Raising a lower bound with dressed operators: one C–H σ bond and two unpaired electrons of triplet meta-benzyne with its C5–H9 bond stretched to 2.30 Å

Triplet meta-benzyne (C₆H₄, SMILES [c]1c[c]ccc1, with its heavy atoms numbered from the left), with its C5–H9 bond stretched from 1.08 to 2.30 Å. We keep 4 electrons in 4 atom-centred combinations of ROHF/6-31G orbitals of the triplet, and freeze the other 36. They are 1 = sp(C5→H9), 2 = s(H9), 3 = sp(C1), 4 = sp(C3).

Let a_p and b_p remove an up and a down electron from orbital p, and E_pq = a_p†a_q + b_p†b_q. Then H = Σ h_pq E_pq + ½ Σ (pq|rs) (E_pq E_rs − δ_qr E_ps) is defined by these rounded integrals, with h_pq = h_qp and (pq|rs) = (qp|rs) = (rs|pq). Any others are set to zero. That can drop small repulsion integrals, apart from their mean field, which we add to h. With that and the rounding, this H is only a model of the active space. Energies are in millihartree.
h11 = −1083, h22 = −969, h33 = −957, h44 = −957, h12 = −85, h13 = −38, h14 = −38, h23 = 1, h24 = 1, h34 = −36
(11|11) = 652, (11|22) = 285, (11|33) = 188, (11|44) = 188, (22|22) = 615, (22|33) = 117, (22|44) = 117, (33|33) = 611, (33|44) = 192, (44|44) = 611
(12|12) = 8, (34|34) = 2
(11|12) = −17, (11|23) = 3, (11|24) = 3, (11|34) = −3, (22|12) = −10, (33|12) = −4, (33|14) = −3, (44|12) = −4, (44|13) = −3

E₀ is the lowest energy of this finite-basis H for 4 electrons with total spin 1. ⟨H⟩ is linear in the moments γ_pq = ⟨E_pq⟩ and Γ(pq|rs) = ⟨E_pq E_rs⟩ − δ_qr γ_ps, the spin-free one- and two-electron reduced density matrices (RDMs). As H is real, we can take the state to be real, with γ_pq = γ_qp and Γ(pq|rs) = Γ(rs|pq) = Γ(qp|sr). Minimizing ⟨H⟩ over all values of the moments that meet a chosen set of necessary conditions is a semidefinite program, and gives a lower bound (the variational 2-RDM method, or bootstrap).

Our operators are the excitations E_pq, the triplet excitations M_pq = √6 b_p†a_q, the singlet pairs S_pq = b_q a_p + b_p a_q, the triplet pairs T_pq = √6 a_q a_p, the hole pairs S† and T†, and c_p = √2 a_p and c†. The square roots only clear fractions. Averaging a state over all directions of its spin leaves γ and Γ unchanged, so we always do so, for trial states too. Then γ and Γ determine the averages of our operators' products, through ⟨a_p†a_q⟩ = γ_pq/2, ⟨a_p†b_r†b_s a_q⟩ = [2Γ(pq|rs) + Γ(ps|rq)]/6 and ⟨a_p†a_r†a_s a_q⟩ = [Γ(pq|rs) − Γ(ps|rq)]/6, and the same with a and b exchanged.

The N-representability conditions that we impose are:
- Sum rules, two for the number of electrons and one for the total spin: Σ γ_pp = 4, Σ_r Γ(pq|rr) = 3γ_pq and Σ Γ(pq|qp) = −4.
- The square O†O has ⟨O†O⟩ ≥ 0 for every real combination O of the operators in a chosen basis, so that their moment matrix ⟨A†B⟩ is positive semidefinite. It has a block for each type of operator, and the constant 1 counts as type E. Complete blocks give the P (S, T), Q (S†, T†) and G (E, M) conditions.

For a cubic operator O, the three-body terms cancel in the anticommutator {O†, O} = O†O + OO†, which we take as its square. So ⟨{O†, O}⟩ ≥ 0 is one more condition on the same moments (Erdahl). Cubic operators in the basis get blocks of their own, with entries ⟨{A†, B}⟩. The blocks Ec and Ma hold the products E_pq c_r (spin 1/2) and M_pq a_r (spin 3/2), and if complete they give the T2 condition. Sc and Ta hold S_pq c_r (spin 1/2) and T_pq a_r (spin 3/2), and give T1. Not all are independent, as S_pq c_r + S_qr c_p + S_rp c_q = 0.

This H is small enough to diagonalize, so we do that first. To make a trial state, we take the main kets of the exact lowest state, and optimize and round their amplitudes. This trial state, which we don't normalize, gives an upper bound. In its kets, pq creates the singlet pair a_p†b_q† + a_q†b_p†, pp creates a_p†b_p†, and a lone p creates a_p†.
ψ = 100|12 3 4⟩ + 56|22 3 4⟩ + 49|11 3 4⟩ − 13|33 2 4⟩ + 13|44 2 3⟩ + 10|11 2 3⟩ − 10|11 2 4⟩ − 10|13 2 4⟩ + 10|14 2 3⟩ − 6|22 1 3⟩ + 6|22 1 4⟩ − 5|33 1 4⟩ + 5|44 1 3⟩ + 2|33 1 2⟩ − 2|44 1 2⟩
Its energy is U ≈ −2983.199, and its correlation energy, counted from the determinant of its most occupied natural orbitals, is 62. The orbitals hold 0.97, 1.02, 1.00 and 1.00 electrons, each rounded separately. By the gap we mean U minus the lower bound, and by a gain or loss a rise or fall of the lower bound. We also use E₀ to judge our progress and decide when to stop.

We start with every linear and quadratic operator in the basis. The bound is then −2985.221.

The solver's cost grows with the size of the moment matrix, so here we add dressed operators: fixed combinations of up to 5 terms, each of which takes only one row. To find candidates, we take the matrix that each cubic block would have if it were complete, as 1 − θ times its value at the minimizer plus θ times its value in ψ. We search it for small submatrices with a negative eigenvalue, and round the lowest eigenvectors of the most promising. There are three ways to use each: imposing only its own square, adding it to the basis as one operator, so that it can mix with the others in its block, and adding each of its terms separately. Each way includes the one before. At each step we try each candidate as one operator, and keep the one that gains most. Afterwards we compare the three ways for the winner and a random sample of the others. Choices are made before rounding, and ties or very near ties are broken arbitrarily. Gains, losses and computed bounds follow from the rounded gaps, so a very small gain or loss shows as zero. Moments, matrix entries, weights and other diagnostics are each rounded from unrounded values, so they can disagree in the last digits, or show as zero when small. Numbers are computed in floating point unless they are called proved. Proved bounds are rounded outwards, and the windows between them come from the printed numbers, as do percentages. By the minimizer we mean the optimal moments, taken near their analytic centre if they aren't unique.

The dual solution is a certificate: it writes ⟨H⟩ as the bound plus nonnegative terms, such as weighted squares. A term's slack is its value in ψ, so the slacks add up to the gap and show where the bound, or ψ, falls short. In a tight certificate, an operator's square can therefore have a large weight only if the operator nearly annihilates ψ. A certificate's split into squares isn't unique, so squares that we quote in different places can come from different splits. If a square averages to −v at the minimizer, forcing it up to zero should raise the bound by about kv²/2, where k is its stiffness. A new operator often gains more than that, since it allows other squares too. One extra solve gives the stiffness of every square: 1/k = gᵀ(∇²Φ)⁻¹g, where g is the gradient of that average with respect to the independent moments, and Φ = −μ Σ log det is the interior-point solver's barrier, summed over the blocks and scalar inequalities, at the central path's point with μ = gap/200.

Step 1. The gap is 2.022. We try 9 candidates, and show 4.
Slack in each block or other part of the certificate, leaving out any that rounds to zero: E 0.51, M 0.82, S 0.36, S† 0.33.
The minimizer has Γ(24|42) = −0.756 (−0.65 in ψ; coefficient 0 in ⟨H⟩), γ44 = 1.002, Γ(11|22) = 0.83, Γ(11|44) = 0.97, Γ(12|21) = 0.74, Γ(14|41) = −0.32 and Γ(22|44) = 1.02. For O = E42c1 − 0.6 E41c2,
⟨{O†, O}⟩ = [2γ44 + Γ(11|22) − Γ(11|44) + 2Γ(24|42)] + 0.36[2γ44 + Γ(11|22) + 2Γ(14|41) − Γ(22|44)] − 1.2[Γ(12|21) − γ44 − Γ(14|41) − Γ(24|42)] = 0.35 + 0.42 − 0.98 = −0.21, against 0.057 in ψ.
θ | O | ⟨{O†, O}⟩ | in ψ | k | kv²/2 | gain from its square | as one operator | as separate terms
0 | E32c1 − E42c1 − 0.7 E31c2 + 0.7 E41c2 | −0.75 | 0.026 | 4.0 | 1.1 | 0.492 | 0.492 | 0.727
0 | E42c1 − 0.6 E41c2 | −0.21 | 0.057 | 7.8 | 0.17 | 0.113 | 0.113 | 0.114
0 | M21a2 + 0.2 M21a3 + 0.2 M21a4 − 0.1 M31a3 − 0.1 M41a4 | −0.053 | 0.018 | 840 | 1.2 | 0.659 | 0.659 | 0.684
0.7 | M21a2 + 0.2 M21a3 + 0.2 M21a4 − 0.09 M31a3 − 0.09 M41a4 | −0.047 | 0.014 | 1000 | 1.1 | 0.647 | 0.647 | 0.684
We keep M21a2 + 0.2 M21a3 + 0.2 M21a4 − 0.1 M31a3 − 0.1 M41a4.

Step 2. The gap is 1.363. We try 13 candidates, and show 5.
Terms with most slack, taking at most one from each block: the square of M21a2 + 0.2 M21a3 + 0.2 M21a4 − 0.1 M31a3 + … with weight 16 has 0.29; the square of S22 + 0.73 S33 + 0.73 S44 − 0.64 S12 + … with weight 26 has 0.25; the square of S33† − S44† + 0.23 S13† − 0.23 S14† + … with weight 30 has 0.20.
The minimizer has Γ(13|34) = 0.04 (−0.05 in ψ; coefficient 0 in ⟨H⟩) and Γ(13|31) = −0.41 (−0.33 in ψ; coefficient 0 in ⟨H⟩). For A = S23c1, B = S13c2 and C = S34c2,
⟨{A†, A}⟩ = 4 − 2γ11 − 2γ22 − 2γ33 + Γ(11|22) + Γ(11|33) + 2Γ(22|33) + 2Γ(23|32) = 0.51
⟨{A†, B}⟩ = −2 + γ11 + γ22 + γ33 − Γ(11|33) + Γ(12|21) − Γ(13|31) − Γ(22|33) − Γ(23|32) = 0.84, ⟨{B†, B}⟩ = 4 − 2γ11 − 2γ22 − 2γ33 + Γ(11|22) + 2Γ(11|33) + 2Γ(13|31) + Γ(22|33) = 0.95
⟨{A†, C}⟩ = γ14 + Γ(12|24) − Γ(13|34) − Γ(14|33) = −0.09, ⟨{B†, C}⟩ = −2γ14 + 2Γ(13|34) + Γ(14|22) + 2Γ(14|33) = 0.20, ⟨{C†, C}⟩ = 4 − 2γ22 − 2γ33 − 2γ44 + Γ(22|33) + Γ(22|44) + 2Γ(33|44) + 2Γ(34|43) = 0.35
So O = A − 0.8B + 0.5C has ⟨{O†, O}⟩ = −0.39, against 0.024 in ψ.
θ | O | ⟨{O†, O}⟩ | in ψ | k | kv²/2 | gain from its square | as one operator | as separate terms
0.7 | E42c1 − 0.7 E41c2 + 0.1 E44c2 | −0.19 | 0.018 | 2.4 | 0.043 | 0.029 | 0.029 | 0.032
0 | E42c1 − 0.8 E41c2 + 0.5 E43c2 | −0.34 | 0.078 | 1.6 | 0.092 | 0.054 | 0.054 | 0.057
0.7 | E42c1 − 0.7 E41c2 + 0.4 E43c2 + 0.1 E44c2 | −0.31 | 0.022 | 2.3 | 0.11 | 0.065 | 0.065 | 0.073
0 | S33c4 + S44c3 − 0.8 S34c1 | −0.38 | 0.003 | 8.4 | 0.61 | 0.362 | 0.362 | 0.459
0 | S23c1 − 0.8 S13c2 + 0.5 S34c2 | −0.39 | 0.024 | 1.7 | 0.13 | 0.075 | 0.075 | 0.082
We keep S33c4 + S44c3 − 0.8 S34c1.

Step 3. The gap is 1.001. We try 10 candidates, and show 6.
Slack by part: E 0.06, M 0.06, S 0.31, S† 0.28, Ma 0.29.
Terms with most slack: the square of M21a2 + 0.2 M21a3 + 0.2 M21a4 − 0.1 M31a3 + … with weight 16 has 0.29; the square of S33† − S44† + 0.23 S13† − 0.23 S14† + … with weight 31 has 0.20; the square of S33 − S44 − 0.27 S13 + 0.27 S14 + … with weight 23 has 0.14.
The minimizer has Γ(13|31) = −0.45 (−0.33 in ψ; coefficient 0 in ⟨H⟩). For A = E32c1, B = E31c2 and C = E41c2,
⟨{A†, A}⟩ = 2γ33 + Γ(11|22) − Γ(11|33) + 2Γ(23|32) = 0.58
⟨{A†, B}⟩ = −γ33 + Γ(12|21) − Γ(13|31) − Γ(23|32) = 0.86, ⟨{B†, B}⟩ = 2γ33 + Γ(11|22) + 2Γ(13|31) − Γ(22|33) = 0.90
⟨{A†, C}⟩ = −γ34 − Γ(13|41) − Γ(23|42) = −0.08, ⟨{B†, C}⟩ = 2γ34 + 2Γ(13|41) − Γ(22|34) = 0.22, ⟨{C†, C}⟩ = 2γ44 + Γ(11|22) + 2Γ(14|41) − Γ(22|44) = 0.90
So O = A − 0.9B + 0.2C has ⟨{O†, O}⟩ = −0.31, against 0.14 in ψ.
θ | O | ⟨{O†, O}⟩ | in ψ | k | kv²/2 | gain from its square | as one operator | as separate terms
0 | E31c2 − E32c1 − E41c2 + E42c1 | −1.1 | 0.21 | 0.16 | 0.10 | 0.054 | 0.054 | 0.081
0 | E32c1 − 0.9 E31c2 + 0.2 E41c2 | −0.31 | 0.14 | 0.37 | 0.018 | 0.007 | 0.007 | 0.008
0.7 | E32c1 − 0.7 E31c2 + 0.1 E33c2 | −0.21 | 0.018 | 0.63 | 0.014 | 0.006 | 0.006 | 0.007
0 | M21a2 + 0.4 M31a2 + 0.4 M41a2 + 0.2 M21a3 + 0.2 M21a4 | −0.016 | 0.044 | 30 | 0.004 | 0.003 | 0.081 | 0.087
0.7 | S23c1 − 0.7 S13c2 | −0.22 | 0.007 | 0.62 | 0.015 | 0.006 | 0.009 | 0.013
0.7 | S23c1 − S24c1 − 0.8 S13c2 + 0.8 S14c2 | −0.87 | 0.044 | 0.26 | 0.10 | 0.058 | 0.058 | 0.172
We keep M21a2 + 0.4 M31a2 + 0.4 M41a2 + 0.2 M21a3 + 0.2 M21a4.

Step 4. The gap is 0.920. We try 10 candidates, and show 6.
The minimizer has Γ(23|32) = −0.707 (−0.65 in ψ; coefficient 0 in ⟨H⟩), Γ(13|31) = −0.380 (−0.33 in ψ; coefficient 0 in ⟨H⟩), γ33 = 1.002, Γ(11|22) = 0.82, Γ(11|33) = 0.97, Γ(12|21) = 0.74 and Γ(22|33) = 1.02. For O = E32c1 − 0.7 E31c2,
⟨{O†, O}⟩ = [2γ33 + Γ(11|22) − Γ(11|33) + 2Γ(23|32)] + 0.49[2γ33 + Γ(11|22) + 2Γ(13|31) − Γ(22|33)] − 1.4[Γ(12|21) − γ33 − Γ(13|31) − Γ(23|32)] = 0.44 + 0.51 − 1.16 = −0.21, against 0.054 in ψ.
θ | O | ⟨{O†, O}⟩ | in ψ | k | kv²/2 | gain from its square | as one operator | as separate terms
0 | E32c1 − 0.7 E31c2 + 0.2 E42c1 + 0.1 E44c2 | −0.28 | 0.038 | 0.69 | 0.027 | 0.008 | 0.008 | 0.009
0 | E32c1 − 0.7 E31c2 | −0.21 | 0.054 | 0.67 | 0.015 | 0.004 | 0.004 | 0.005
0.7 | E32c1 − 0.7 E31c2 − 0.1 E31c4 + 0.1 E44c2 | −0.25 | 0.016 | 0.71 | 0.022 | 0.007 | 0.007 | 0.008
0.7 | E32c1 − 0.7 E31c2 + 0.1 E44c2 | −0.24 | 0.018 | 0.72 | 0.021 | 0.007 | 0.007 | 0.007
0.7 | S23c1 + S24c1 − 0.6 S13c2 − 0.6 S14c2 | −0.56 | 0.010 | 0.26 | 0.041 | 0.011 | 0.012 | 0.267
0 | S23c1 + 0.4 S12c3 | −0.087 | 0.0026 | 6.1 | 0.023 | 0.007 | 0.008 | 0.012
We keep S23c1 + S24c1 − 0.6 S13c2 − 0.6 S14c2. To see why S24c1 and S14c2 go together, note that S24c1|12 3 4⟩ = S14c2|12 3 4⟩ and S24c1|14 2 3⟩ = −S14c2|12 3 4⟩. In ψ, |12 3 4⟩ and |14 2 3⟩ have amplitudes 100 and 10, so they cancel in S24c1 − 0.9 S14c2. Its square averages to 0.057 in ψ, against 0.53 for S24c1 alone.

Step 5. The gap is 0.908. We try 9 candidates, and show 5.
The minimizer has Γ(24|42) = −0.72 (−0.65 in ψ; coefficient 0 in ⟨H⟩) and Γ(13|41) = 0.12 (0.02 in ψ; coefficient 0 in ⟨H⟩). For A = S24c1, B = S14c2 and C = S13c2,
⟨{A†, A}⟩ = 4 − 2γ11 − 2γ22 − 2γ44 + Γ(11|22) + Γ(11|44) + 2Γ(22|44) + 2Γ(24|42) = 0.40
⟨{A†, B}⟩ = −2 + γ11 + γ22 + γ44 − Γ(11|44) + Γ(12|21) − Γ(14|41) − Γ(22|44) − Γ(24|42) = 0.80, ⟨{B†, B}⟩ = 4 − 2γ11 − 2γ22 − 2γ44 + Γ(11|22) + 2Γ(11|44) + 2Γ(14|41) + Γ(22|44) = 1.09
⟨{A†, C}⟩ = γ34 − Γ(11|34) − Γ(13|41) − Γ(22|34) − Γ(23|42) = −0.11, ⟨{B†, C}⟩ = −2γ34 + 2Γ(11|34) + 2Γ(13|41) + Γ(22|34) = 0.26, ⟨{C†, C}⟩ = 4 − 2γ11 − 2γ22 − 2γ33 + Γ(11|22) + 2Γ(11|33) + 2Γ(13|31) + Γ(22|33) = 1.09
So O = A − 0.7B + 0.2C has ⟨{O†, O}⟩ = −0.26, against 0.042 in ψ.
θ | O | ⟨{O†, O}⟩ | in ψ | k | kv²/2 | gain from its square | as one operator | as separate terms
0.7 | E32c1 − E42c1 − 0.7 E31c2 + 0.7 E41c2 | −0.82 | 0.026 | 0.47 | 0.16 | 0.164 | 0.164 | 0.164
0 | E42c1 − 0.7 E41c2 + 0.2 E31c2 | −0.22 | 0.080 | 0.68 | 0.016 | 0.003 | 0.003 | 0.004
0.7 | S23c1 − S24c1 − 0.7 S13c2 + 0.7 S14c2 | −0.83 | 0.026 | 0.46 | 0.16 | 0.162 | 0.162 | 0.255
0 | S24c1 − 0.7 S14c2 + 0.2 S13c2 | −0.26 | 0.042 | 0.71 | 0.024 | 0.005 | 0.064 | 0.255
0 | S23c1 − S24c1 + 0.4 S12c3 − 0.4 S12c4 | −0.28 | 0.011 | 3.9 | 0.15 | 0.153 | 0.153 | 0.255
We keep E32c1 − E42c1 − 0.7 E31c2 + 0.7 E41c2. Note that E42c1|12 3 4⟩ = E41c2|12 3 4⟩ and E42c1|14 2 3⟩ = −E41c2|12 3 4⟩. In ψ, |12 3 4⟩ and |14 2 3⟩ have amplitudes 100 and 10, so they cancel in E42c1 − 0.9 E41c2. Its square averages to 0.12 in ψ, against 0.55 for E42c1 alone.

Step 6. The gap is 0.744. We try 11 candidates, and show 6.
Terms with most slack: the square of S22 − 0.81 S12 + 0.68 S11 + 0.38 S34 + … with weight 24 has 0.15; the square of M21a2 + 0.2 M21a3 + 0.2 M21a4 + 0.16 M31a2 + … with weight 8.1 has 0.14.
The minimizer has Γ(13|41) = 0.12 (0.02 in ψ; coefficient 0 in ⟨H⟩) and Γ(13|31) = −0.24 (−0.33 in ψ; coefficient 0 in ⟨H⟩). For A = T12a3 and B = T12a4,
⟨{A†, A}⟩ = 6 − 3γ11 − 3γ22 − 3γ33 + Γ(11|22) + Γ(11|33) − Γ(12|21) − Γ(13|31) + Γ(22|33) − Γ(23|32) = 0.065
⟨{A†, B}⟩ = −3γ34 + Γ(11|34) − Γ(13|41) + Γ(22|34) − Γ(23|42) = −0.074, ⟨{B†, B}⟩ = 6 − 3γ11 − 3γ22 − 3γ44 + Γ(11|22) + Γ(11|44) − Γ(12|21) − Γ(14|41) + Γ(22|44) − Γ(24|42) = 0.065
So O = A + B has ⟨{O†, O}⟩ = −0.018, against 0.017 in ψ.
θ | O | ⟨{O†, O}⟩ | in ψ | k | kv²/2 | gain from its square | as one operator | as separate terms
0 | E32c1 − 0.6 E31c2 − 0.4 E22c1 + 0.4 E33c1 + 0.3 E42c1 | −0.029 | 0.086 | 0.53 | <0.001 | 0.000 | 0.019 | 0.046
0 | S33c1 − S44c1 + 0.3 S14c3 − 0.1 S13c2 + 0.1 S14c2 | −0.14 | 0.075 | 15 | 0.15 | 0.103 | 0.124 | 0.499
0 | S33c1 − S44c1 + 0.3 S14c3 | −0.10 | 0.092 | 15 | 0.075 | 0.052 | 0.065 | 0.238
0.7 | S44c1 + 0.8 S24c1 − 0.7 S14c2 − 0.7 S22c1 + 0.1 S13c4 | −0.15 | 0.003 | 0.77 | 0.009 | 0.001 | 0.074 | 0.364
0 | S33c2 + 0.3 S11c3 − 0.3 S24c3 | −0.035 | 0.043 | 84 | 0.051 | 0.030 | 0.043 | 0.123
0 | T12a3 + T12a4 | −0.018 | 0.017 | 120 | 0.019 | 0.014 | 0.014 | 0.014
We keep S33c1 − S44c1 + 0.3 S14c3 − 0.1 S13c2 + 0.1 S14c2. Note that S44c1|44 1 3⟩ = 2 S14c2|12 3 4⟩. These kets have amplitudes 5 and 100 in ψ, so they cancel in S44c1 − 0.1 S14c2. Its square averages to 0.0015 in ψ, against 0.0090 for S44c1 alone.

Step 7. The gap is 0.620. We try 10 candidates, and show 5.
The minimizer has Γ(24|42) = −0.73 (−0.65 in ψ; coefficient 0 in ⟨H⟩). For A = E42c1, B = E41c2, C = E22c1 and D = E44c1,
⟨{A†, A}⟩ = 2γ44 + Γ(11|22) − Γ(11|44) + 2Γ(24|42) = 0.393
⟨{A†, B}⟩ = −γ44 + Γ(12|21) − Γ(14|41) − Γ(24|42) = 0.696, ⟨{B†, B}⟩ = 2γ44 + Γ(11|22) + 2Γ(14|41) − Γ(22|44) = 1.329
⟨{A†, C}⟩ = 2γ24 − Γ(11|24) + 2Γ(22|24) = 0.073, ⟨{B†, C}⟩ = −γ24 − Γ(12|41) − Γ(22|24) = −0.134, ⟨{C†, C}⟩ = 2γ22 + 2Γ(22|22) = 2.46
⟨{A†, D}⟩ = Γ(11|24) + 2Γ(24|44) = 0.049, ⟨{B†, D}⟩ = Γ(12|41) − Γ(24|44) = 0.073, ⟨{C†, D}⟩ = 2Γ(22|44) = 2.046, ⟨{D†, D}⟩ = 2γ44 + 2Γ(44|44) = 2.04
So O = A − 0.6B − 0.3C + 0.3D has ⟨{O†, O}⟩ = −0.016, against 0.036 in ψ.
θ | O | ⟨{O†, O}⟩ | in ψ | k | kv²/2 | gain from its square | as one operator | as separate terms
0 | E42c1 − 0.6 E41c2 − 0.3 E22c1 + 0.3 E44c1 + 0.06 E21c2 | −0.027 | 0.036 | 0.85 | <0.001 | 0.000 | 0.000 | 0.007
0 | E42c1 − 0.6 E41c2 − 0.3 E22c1 + 0.3 E44c1 | −0.016 | 0.036 | 0.84 | <0.001 | 0.000 | 0.000 | 0.007
0 | M21a2 + 0.3 M21a3 + 0.3 M21a4 − 0.12 M41a4 − 0.08 M31a3 | −0.0058 | 0.029 | 170 | 0.003 | 0.002 | 0.023 | 0.080
0 | S44c1 − 0.13 S14c2 | −0.0037 | 0.0035 | 2200 | 0.015 | 0.014 | 0.182 | 0.208
0 | S23c1 + S33c1 − 0.8 S13c2 − 0.8 S22c1 + 0.1 S14c3 | −0.15 | 0.005 | 0.69 | 0.008 | 0.005 | 0.112 | 0.372
We keep S44c1 − 0.13 S14c2.

Step 8. The gap is 0.438. We try 10 candidates, and show 6.
Terms with most slack: the square of M21a2 + 0.2 M21a3 + 0.2 M21a4 + 0.12 M31a2 + … with weight 10 has 0.15; the square of S44c1 − 0.29 S33c1 − 0.27 S23c1 − 0.27 S24c1 + … with weight 11 has 0.08; the square of S22 − 0.84 S12 + 0.72 S11 − 0.23 S33 + … with weight 33 has 0.06.
The minimizer has Γ(12|31) = 0.113 (0.080 in ψ; coefficient 0 in ⟨H⟩). For A = S33c1 and B = S13c2,
⟨{A†, A}⟩ = 8 − 4γ11 − 8γ33 + 4Γ(11|33) + 4Γ(33|33) = 0.0144
⟨{A†, B}⟩ = 2γ23 + 2Γ(12|31) − 2Γ(23|33) = 0.158, ⟨{B†, B}⟩ = 4 − 2γ11 − 2γ22 − 2γ33 + Γ(11|22) + 2Γ(11|33) + 2Γ(13|31) + Γ(22|33) = 1.22
So O = A − 0.1B has ⟨{O†, O}⟩ = −0.0050, against 0.0015 in ψ.
θ | O | ⟨{O†, O}⟩ | in ψ | k | kv²/2 | gain from its square | as one operator | as separate terms
0.7 | E32c1 − 0.7 E31c2 + 0.14 E33c2 − 0.1 E31c4 − 0.04 E31c3 | −0.083 | 0.0092 | 0.80 | 0.003 | 0.003 | 0.004 | 0.019
0.7 | S23c1 − 0.7 S13c2 | −0.079 | 0.0071 | 0.80 | 0.002 | 0.002 | 0.032 | 0.037
0.7 | S23c1 − 0.7 S13c2 + 0.5 S33c1 − 0.4 S22c1 + 0.1 S14c3 | −0.16 | 0.007 | 0.80 | 0.010 | 0.008 | 0.060 | 0.353
0 | S33c1 − 0.1 S13c2 | −0.0050 | 0.0015 | 3900 | 0.049 | 0.042 | 0.147 | 0.162
0 | S33c1 + 0.07 S12c3 | −0.0014 | 0.0022 | 9700 | 0.010 | 0.009 | 0.104 | 0.115
0 | T12a4 + 0.3 T12a3 + 0.1 T13a4 | −0.0034 | 0.016 | 9.2 | <0.001 | 0.000 | 0.000 | 0.000
We keep S33c1 − 0.1 S13c2. Note that S33c1|33 1 4⟩ = −2 S13c2|12 3 4⟩. These kets have amplitudes −5 and 100 in ψ, so they cancel in S33c1 − 0.1 S13c2. Its square averages to 0.0015 in ψ, against 0.0090 for S33c1 alone.

Step 9. The gap is 0.291. We try 12 candidates, and show 6.
Terms with most slack: the square of M21a2 + 0.2 M21a3 + 0.2 M21a4 + 0.15 M31a2 + … with weight 7.0 has 0.12; the square of E32c1 − E42c1 − 0.7 E31c2 + 0.7 E41c2 with weight 2.1 has 0.05; the square of S33c1 − 0.7 S44c1 − 0.13 S13c2 − 0.09 S33c4 + … with weight 19 has 0.028.
The minimizer has Γ(13|32) = −0.397 (−0.375 in ψ; coefficient 0 in ⟨H⟩) and Γ(13|31) = −0.366 (−0.334 in ψ; coefficient 0 in ⟨H⟩). For A = E32c1, B = E32c2, C = E31c1 and D = E31c2,
⟨{A†, A}⟩ = 2γ33 + Γ(11|22) − Γ(11|33) + 2Γ(23|32) = 0.581
⟨{A†, B}⟩ = Γ(12|22) − Γ(12|33) − Γ(13|32) = 0.043, ⟨{B†, B}⟩ = γ33 + Γ(22|22) − Γ(22|33) = 0.187
⟨{A†, C}⟩ = Γ(11|12) + Γ(13|32) = −0.042, ⟨{B†, C}⟩ = Γ(12|12) = 0.179, ⟨{C†, C}⟩ = γ33 + Γ(11|11) − Γ(11|33) = 0.207
⟨{A†, D}⟩ = −γ33 + Γ(12|21) − Γ(13|31) − Γ(23|32) = 0.770, ⟨{B†, D}⟩ = Γ(12|22) + Γ(13|32) = 0.010, ⟨{C†, D}⟩ = Γ(11|12) − Γ(12|33) − Γ(13|32) = −0.009, ⟨{D†, D}⟩ = 2γ33 + Γ(11|22) + 2Γ(13|31) − Γ(22|33) = 1.06
So O = A − 0.9B + 0.8C − 0.7D has ⟨{O†, O}⟩ = −0.073, against 0.080 in ψ.
θ | O | ⟨{O†, O}⟩ | in ψ | k | kv²/2 | gain from its square | as one operator | as separate terms
0 | E32c1 − 0.9 E32c2 + 0.8 E31c1 − 0.7 E31c2 | −0.073 | 0.080 | 0.40 | 0.001 | 0.001 | 0.002 | 0.012
0 | M11a4 − 0.9 M12a4 − 0.9 M21a4 + 0.8 M22a4 | −0.034 | 0.17 | 0.39 | <0.001 | 0.000 | 0.004 | 0.013
0.7 | S23c1 − 0.7 S11c3 + 0.7 S22c3 − 0.6 S13c2 + 0.5 S44c3 | −0.20 | 0.007 | 0.29 | 0.006 | 0.004 | 0.009 | 0.036
0 | S33c2 + 0.23 S22c3 | −0.0047 | 0.00036 | 1700 | 0.019 | 0.016 | 0.027 | 0.028
0 | S44c2 + 0.24 S22c4 | −0.0031 | 0.00055 | 1300 | 0.006 | 0.005 | 0.021 | 0.023
0 | T12a4 + 0.4 T12a3 + 0.06 T13a4 | −0.0017 | 0.014 | 9.2 | <0.001 | 0.000 | 0.000 | 0.000
We keep S33c2 + 0.23 S22c3. Note that S33c2|33 2 4⟩ = S22c3|22 3 4⟩. These kets have amplitudes −13 and 56 in ψ, so they cancel in S33c2 + 0.23 S22c3. Its square averages to 0.00036 in ψ, against 0.036 for S33c2 alone.

Step 10. The gap is 0.264. We try 9 candidates, and show 5.
The minimizer has Γ(24|44) = 0.0415 (0.0386 in ψ; coefficient 0 in ⟨H⟩) and Γ(22|24) = 0.0087 (0.0065 in ψ; coefficient 0 in ⟨H⟩). For A = S44c2 and B = S22c4,
⟨{A†, A}⟩ = 8 − 4γ22 − 8γ44 + 4Γ(22|44) + 4Γ(44|44) = 0.0378
⟨{A†, B}⟩ = 4γ24 − 4Γ(22|24) − 4Γ(24|44) = −0.178, ⟨{B†, B}⟩ = 8 − 8γ22 − 4γ44 + 4Γ(22|22) + 4Γ(22|44) = 0.73
So O = A + 0.24B has ⟨{O†, O}⟩ = −0.0056, against 0.00055 in ψ.
θ | O | ⟨{O†, O}⟩ | in ψ | k | kv²/2 | gain from its square | as one operator | as separate terms
0 | M11a2 − 0.08 M42a4 − 0.06 M22a4 − 0.05 M22a3 − 0.05 M32a3 | −0.0025 | 0.011 | 660 | 0.002 | 0.002 | 0.002 | 0.004
0 | S44c2 + 0.24 S22c4 | −0.0056 | 0.00055 | 1900 | 0.030 | 0.028 | 0.050 | 0.056
0.7 | S24c1 − 0.6 S11c4 − 0.6 S14c2 + 0.6 S22c4 + 0.5 S33c4 | −0.13 | 0.006 | 0.39 | 0.003 | 0.002 | 0.003 | 0.066
0.7 | S24c1 − 0.6 S14c2 − 0.4 S11c4 + 0.4 S22c4 | −0.091 | 0.015 | 0.62 | 0.003 | 0.002 | 0.005 | 0.031
0 | S44c1 + 0.6 S34c2 − 0.1 S14c2 | −0.011 | 0.0066 | 200 | 0.012 | 0.010 | 0.026 | 0.035
We keep S44c2 + 0.24 S22c4.

Step 11. The gap is 0.214. We try 12 candidates, and show 6.
Slack by part: E 0.007, M 0.066, S 0.003, S† 0.007, Ec 0.074, Sc 0.057.
The minimizer has Γ(13|31) = −0.37 (−0.33 in ψ; coefficient 0 in ⟨H⟩). For A = S23c1 and B = S13c2,
⟨{A†, A}⟩ = 4 − 2γ11 − 2γ22 − 2γ33 + Γ(11|22) + Γ(11|33) + 2Γ(22|33) + 2Γ(23|32) = 0.565
⟨{A†, B}⟩ = −2 + γ11 + γ22 + γ33 − Γ(11|33) + Γ(12|21) − Γ(13|31) − Γ(22|33) − Γ(23|32) = 0.791, ⟨{B†, B}⟩ = 4 − 2γ11 − 2γ22 − 2γ33 + Γ(11|22) + 2Γ(11|33) + 2Γ(13|31) + Γ(22|33) = 1.02
So O = A − 0.8B has ⟨{O†, O}⟩ = −0.048, against 0.021 in ψ.
θ | O | ⟨{O†, O}⟩ | in ψ | k | kv²/2 | gain from its square | as one operator | as separate terms
0 | E32c1 − 0.8 E31c2 + 0.1 E33c2 | −0.034 | 0.032 | 1.9 | 0.001 | 0.002 | 0.003 | 0.014
0.7 | E32c1 − 0.7 E31c2 + 0.14 E33c2 − 0.06 E31c4 − 0.04 E31c3 | −0.040 | 0.0069 | 2.3 | 0.002 | 0.002 | 0.003 | 0.038
0.7 | S23c1 − 0.7 S13c2 | −0.042 | 0.0071 | 2.3 | 0.002 | 0.003 | 0.021 | 0.051
0 | S23c1 − 0.8 S13c2 | −0.048 | 0.021 | 1.9 | 0.002 | 0.003 | 0.011 | 0.051
0.7 | S23c1 − 0.7 S13c2 + 0.4 S34c1 − 0.1 S13c4 | −0.053 | 0.0043 | 2.2 | 0.003 | 0.004 | 0.020 | 0.171
0 | S34c1 − S34c2 − 0.7 S33c1 + 0.6 S33c2 + 0.5 S44c2 | −0.022 | 0.0031 | 62 | 0.015 | 0.016 | 0.042 | 0.090
We keep S34c1 − S34c2 − 0.7 S33c1 + 0.6 S33c2 + 0.5 S44c2.

Step 12. The gap is 0.172. We try 10 candidates, and show 5.
Terms with most slack: the square of E32c1 − E42c1 − 0.7 E31c2 + 0.7 E41c2 with weight 3.1 has 0.080; the square of M12 − M21 − 0.52 M11 + 0.44 M22 + … with weight 1.7 has 0.038; the square of S33c1 − 0.72 S44c1 + 0.12 S44c2 + 0.11 S33c2 + … with weight 24 has 0.029.
For A = S44c2, B = S22c4 and C = S44c3,
⟨{A†, A}⟩ = 8 − 4γ22 − 8γ44 + 4Γ(22|44) + 4Γ(44|44) = 0.03486
⟨{A†, B}⟩ = 4γ24 − 4Γ(22|24) − 4Γ(24|44) = −0.1606, ⟨{B†, B}⟩ = 8 − 8γ22 − 4γ44 + 4Γ(22|22) + 4Γ(22|44) = 0.7356
⟨{A†, C}⟩ = −4γ23 + 4Γ(23|44) = −0.0047, ⟨{B†, C}⟩ = −4Γ(23|24) = 0.008, ⟨{C†, C}⟩ = 8 − 4γ33 − 8γ44 + 4Γ(33|44) + 4Γ(44|44) = 0.042
So O = A + 0.22B + 0.1C has ⟨{O†, O}⟩ = −0.00037, against 0.00050 in ψ.
θ | O | ⟨{O†, O}⟩ | in ψ | k | kv²/2 | gain from its square | as one operator | as separate terms
0 | E32c1 − 0.8 E31c2 + 0.14 E44c2 | −0.018 | 0.028 | 2.1 | <0.001 | 0.001 | 0.001 | 0.019
0 | S23c1 − 0.8 S13c2 | −0.027 | 0.021 | 2.1 | 0.001 | 0.001 | 0.008 | 0.050
0 | S23c1 − 0.8 S13c2 − 0.1 S13c4 | −0.031 | 0.018 | 2.1 | 0.001 | 0.001 | 0.007 | 0.110
0.7 | S23c1 − 0.7 S13c2 − 0.06 S13c4 | −0.027 | 0.0026 | 2.4 | 0.001 | 0.001 | 0.026 | 0.110
0 | S44c2 + 0.22 S22c4 + 0.1 S44c3 | −0.00037 | 0.00050 | 17000 | 0.001 | 0.002 | 0.004 | 0.006
We keep S23c1 − 0.7 S13c2 − 0.06 S13c4.

Step 13. The gap is 0.146. We try 9 candidates, and show 5.
The minimizer has Γ(14|41) = −0.37 (−0.33 in ψ; coefficient 0 in ⟨H⟩). For A = E42c1, B = E41c2 and C = E44c2,
⟨{A†, A}⟩ = 2γ44 + Γ(11|22) − Γ(11|44) + 2Γ(24|42) = 0.597
⟨{A†, B}⟩ = −γ44 + Γ(12|21) − Γ(14|41) − Γ(24|42) = 0.7746, ⟨{B†, B}⟩ = 2γ44 + Γ(11|22) + 2Γ(14|41) − Γ(22|44) = 1.050
⟨{A†, C}⟩ = Γ(12|24) − Γ(14|44) = −0.103, ⟨{B†, C}⟩ = Γ(14|22) + 2Γ(14|44) = 0.236, ⟨{C†, C}⟩ = 2γ44 + 2Γ(44|44) = 2.03
So O = A − 0.8B + 0.14C has ⟨{O†, O}⟩ = −0.012, against 0.027 in ψ.
θ | O | ⟨{O†, O}⟩ | in ψ | k | kv²/2 | gain from its square | as one operator | as separate terms
0 | E42c1 − 0.8 E41c2 + 0.14 E44c2 | −0.012 | 0.027 | 210 | 0.015 | 0.010 | 0.028 | 0.030
0 | S24c1 − 0.8 S14c2 − 0.1 S14c3 | −0.024 | 0.018 | 170 | 0.049 | 0.020 | 0.080 | 0.103
0.7 | S24c1 − 0.7 S14c2 + 0.4 S34c1 − 0.06 S14c3 | −0.024 | 0.0021 | 370 | 0.11 | 0.055 | 0.079 | 0.103
0.7 | S24c1 − 0.7 S14c2 − 0.06 S14c3 | −0.023 | 0.0026 | 640 | 0.17 | 0.054 | 0.088 | 0.103
0 | S24c1 + 0.43 S12c4 | −0.0071 | 0.0039 | 3000 | 0.076 | 0.027 | 0.084 | 0.103
We keep S24c1 − 0.7 S14c2 − 0.06 S14c3.

With 13 dressed operators, the bound is −2983.257 and the gap is 0.058. We stop here, because the gap meets our target of 0.108. We did try 4 more candidates, which would have gained up to 0.011, but we leave them out. The operators' squares alone would leave a gap of 0.705, and their separate terms (27 operators) would leave 0.037.
For comparison, a greedy search with up to 13 plain operators, which also adds many operators at once and prunes them, picks these, with the gap after each: S13c2, S14c2, S23c1 and S24c1 → 0.984; S22c1 → 0.377; S13c4 → 0.316; S33c1 → 0.189; S44c1 → 0.099; S14c3 → 0.080; S11c3, S11c4, S33c2 and S44c2 → 0.041.

Completing every cubic block would leave a gap of 0.006.

The sum-of-squares certificate for the conditions that we chose, rounded to rational numbers and verified in exact arithmetic, proves E₀ ≥ −2983.257. These are some of its main squares:
weight | operator | slack
239 | E22 + 0.42 E11 − 0.24 E44 − 1.18 + … | 0.003
193 | E11 + 0.25 E21 − 0.22 E12 − 1.09 + … | 0.002
27 | S11 − 0.5 S12 − 0.18 S13 − 0.15 S14 + … | 0.001
17 | S11† + 0.68 S12† + 0.4 S22† + 0.21 S14† + … | 0.001
14 | S22† + 0.45 S12† − 0.24 S44† + 0.06 S34† + … | 0.0002
5.5 | S22 − 0.52 S12 + 0.51 S44 − 0.38 S34 + … | 0.0003
The sum E11 + E22 counts the electrons in sp(C5→H9) and s(H9) together, and that number fluctuates much less than its parts: its variance is 0.021 in ψ, against 0.18 for E22 alone.

With the trial state, we have proved −2983.257 ≤ E₀ ≤ −2983.198, a window of 0.059, or 0.10% of ψ's correlation energy. Our earlier diagonalization gave E₀ ≈ −2983.205, so the lower bound is off by 0.052 and the upper by 0.007.